Is there a complete gap above band 1 of a square lattice with plane group p4?

An atom in the infinite continuum has H = −∇² + V with

V = −2 cos x cos y − (cos 2x + cos 2y) + 0.6 [cos(2x + y) + cos(x − 2y)].

Lengths are in units of a/2π and energies of (2πħ/a)²/2m, for a square of side a. Reciprocal vectors G = (h, j) have integer entries, and |G|² = h² + j². Bound Δ = min E₂(k) − max E₁(k), over the whole Brillouin zone of the primitive cell.

Bounds are rounded outwards (lower ones down, upper ones up), and squared distances are rounded up. Percentages and bounds on Δ come from the printed numbers, unless marked “before rounding” or “by slope”.

Term by term, V ≥ v = −(2×1 + 1×2 + 0.6×2) = −5.2. Treated as separate oscillators (uncertified), the wells give Δ ≈ 0.61.

well at (in units of π) | per primitive cell | V | curvatures κ | quanta √(2κ) | lowest level
(1, 1) | 1 | −5.20 | 9.00, 9.00 | 4.24, 4.24 | −0.96
(0, 0) | 1 | −2.80 | 3.00, 3.00 | 2.45, 2.45 | −0.35

Symmetry and time reversal leave 1/4 of the zone, a triangle with corners Γ = (0, 0), M = (1/2, 1/2) and M′ = (1/2, −1/2), where |k|² ≤ 1/2. Plane waves up to a cutoff give upper bounds. On the rest H(k) ≥ d(G) = (|G| − |k|max)² − 5.2. If every d exceeds −0.5, subtracting Σ V|G⟩⟨G|V/(d + 0.5) over them (Schur) gives a lower matrix, whose levels below −0.5 are lower bounds at every k. Where a coarse search puts the edges, the two matrices give:

G² up to | waves | least d | E₁ at M | E₂ at Γ
2 | 9 | (√4 − 0.707)² − 5.2 ≈ −3.5 | ≤ −0.573, no lower bound | ≤ −0.411, no lower bound
5 | 21 | (√8 − 0.707)² − 5.2 ≈ −0.7 | ≤ −1.269, no lower bound | ≤ −0.620, no lower bound
13 | 45 | (√16 − 0.707)² − 5.2 ≈ 5.6 | [−1.532, −1.490] | [−0.6411, −0.6395]
29 | 97 | (√32 − 0.707)² − 5.2 ≈ 19.3 | [−1.51130, −1.51115] | [−0.640145, −0.640143]

With 97 waves, the symmetry points and corners show that Δ ≤ −0.64 + 1.512 = 0.872:

k | levels for V = 0 | E₁ | E₂
Γ | 0, 1 (×4) | [−1.517, −1.516] | [−0.641, −0.640]
X = (1/2, 0) | 1/4 (×2) | [−1.514, −1.513] | [−0.639, −0.638]
M | 1/2 (×4) | [−1.512, −1.511] | [−0.626, −0.625]

In between, use that H(k) − |k|² is affine in k. Cut the domain into six cells and freeze the lowest state of each centre. Its energy is at least E₁ and convex in k, so the corners prove E₁ ≤ −1.443:

corners | top Ritz value there
Γ, (1/4, 1/4), (1/2, 0) | −1.447, −1.486, −1.443
Γ, (1/2, 0), (1/4, −1/4) | −1.447, −1.443, −1.486
(1/4, −1/4), (1/2, −1/4), M′ | −1.478, −1.498, −1.475
(1/4, −1/4), (1/2, 0), (1/2, −1/4) | −1.478, −1.478, −1.498
(1/4, 1/4), (1/2, 1/4), (1/2, 0) | −1.478, −1.498, −1.478
(1/4, 1/4), M, (1/2, 1/4) | −1.478, −1.475, −1.498

For E₂, cut the domain afresh, and in each cell add to the lower matrix a large multiple of the projector on the centre's lowest state. That has rank one, so the least eigenvalue μ is still at most E₂. For any point c, μ − |k − c|² is concave in k, so its least value at the corners bounds the whole cell. With rounded entries this gives E₂ ≥ −0.697:

corners | μ there | c | squared distance to c | least difference
Γ, (1/4, 0), (1/4, −1/4) | −0.641, −0.640, −0.637 | (0.12, −0.12) | 0.029, 0.032, 0.034 | −0.672
Γ, (1/4, 1/4), (1/4, 0) | −0.641, −0.637, −0.640 | (0.12, 0.12) | 0.029, 0.034, 0.032 | −0.672
(1/4, −1/4), (1/2, 0), M′ | −0.637, −0.639, −0.627 | (0.49, −0.24) | 0.058, 0.058, 0.068 | −0.697
(1/4, 0), (1/4, 1/4), (1/2, 0) | −0.640, −0.636, −0.640 | (0.38, 0.12) | 0.032, 0.034, 0.029 | −0.672
(1/4, 0), (1/2, 0), (1/4, −1/4) | −0.640, −0.640, −0.636 | (0.38, −0.12) | 0.032, 0.029, 0.034 | −0.672
(1/4, 1/4), M, (1/2, 0) | −0.637, −0.627, −0.639 | (0.49, 0.24) | 0.058, 0.068, 0.058 | −0.697

Conversely, E₁ ≥ −1.51130 at M and E₂ ≤ −0.640143 at Γ, so Δ ≤ 0.871157. The slack is the distance to that, as a share of its size. Now bisect the worst cell repeatedly, each half keeping its parent's bound if that is better. Here the corner values and distances aren't rounded. For comparison, the last column uses only that √(E + 5.2) has slope at most 1 in k, with at least as many cells.

cells | max E₁ ≤ | min E₂ ≥ | Δ ≥ | slack | time | Δ ≥, by slope
1 + 1 | −1.234 | −0.877 | 0.357 | 59% | 10 ms | −3.400
6 + 6 | −1.443 | −0.696 | 0.747 | 14% | 73 ms | −1.257
24 + 24 | −1.495 | −0.652 | 0.843 | 3.2% | 0.3 s | −0.193
100 + 100 | −1.5089 | −0.6415 | 0.8674 | 0.43% | 1.1 s | 0.342
400 + 400 | −1.51111 | −0.64016 | 0.87095 | 0.024% | 4.3 s | 0.609

So 0.87095 ≤ Δ ≤ 0.871157, and the gap is complete. Before rounding, the cutoff's uncertainty in the two levels behind the upper bound makes up 75% of this interval. Discarding the cells whose bounds rule them out puts the minimum within 0.13 of Γ, up to symmetry. The oscillator estimate is about 0.70 times the gap.

The same proof at other depths gives:

V scaled by | max E₁ | min E₂ | Δ
0.25 | [0.265, 0.266] | [0.190, 0.191] | [−0.076, −0.074]
0.5 | [−0.184, −0.182] | [0.004, 0.006] | [0.186, 0.190]
0.75 | [−0.794, −0.792] | [−0.283, −0.282] | [0.509, 0.512]
1 | [−1.51130, −1.51111] | [−0.64016, −0.640143] | [0.87095, 0.871157]

The gap opens between 0.25 and 0.5 times this depth.